Contact wells on a network of wires

A network has the vertices A, B, C, D, E, wires of lengths AB = 1, AC = 2, AD = 2, DE = 1 and BD = 1, and two infinite leads at B, one infinite lead at C, two infinite leads at D and one infinite lead at E. A continuous ψ on it has the energy ∫ψ′² − Σgᵢψ(i)², with g = (2, −1, 3, 1, 1/2) at the vertices. Enclose the lowest energy E₀.

Bounds are rounded outwards (lower ones down, upper ones up). Gaps and percentages come from the rounded numbers as printed.

At fixed values v on the wells, the least ∫(ψ′² + κ²ψ²) is κv·Mv. A stretch of length L adds coth κL to M's diagonal at both ends and −1/sinh κL between them, and a half-line adds 1. So E₀ ≥ −κ² exactly when κM − diag g ≥ 0, and as no off-diagonal entry is positive it is enough that κ(Mv)ᵢ ≥ gᵢvᵢ for one positive v. Rational e^κ makes M rational.

κ = ln(9/2) gives (coth, 1/sinh) = (85/77, 36/77) for L = 1 and (6577/6545, 648/6545) for L = 2. With v = (1, 1, 10, 1, 1),
  (10191/6545) ln(9/2) ≥ 2, as (Mv)₁ = 20379/6545 − 36/77 − 1296/1309 − 648/6545 = 10191/6545
  (36/11) ln(9/2) ≥ −1, as (Mv)₂ = −36/77 + 324/77 − 36/77 = 36/11
  (130572/6545) ln(9/2) ≥ 30, as (Mv)₃ = −648/6545 + 26244/1309 = 130572/6545
  (3907/935) ln(9/2) ≥ 1, as (Mv)₄ = −648/6545 − 36/77 + 34117/6545 − 36/77 = 3907/935
  (18/11) ln(9/2) ≥ 1/2, as (Mv)₅ = −36/77 + 162/77 = 18/11
so E₀ ≥ −ln²(9/2) > −2.263.

κ = ln 4 gives (coth, 1/sinh) = (17/15, 8/15) for L = 1 and (257/255, 32/255) for L = 2. Then v = (0, 0, 1, 0, 0) has Mv = (−32/255, 0, 512/255, 0, 0), and κv·Mv = (512/255) ln 4 < 3 = Σgv². So E₀ ≤ −ln²4 < −1.921.

So −2.263 ≤ E₀ ≤ −1.921, a gap of 15% of |E₀|. Numerically (uncertified) E₀ ≈ −2.2518. On the same scale the lower bound misses it by 0.50%, and the upper by 15%.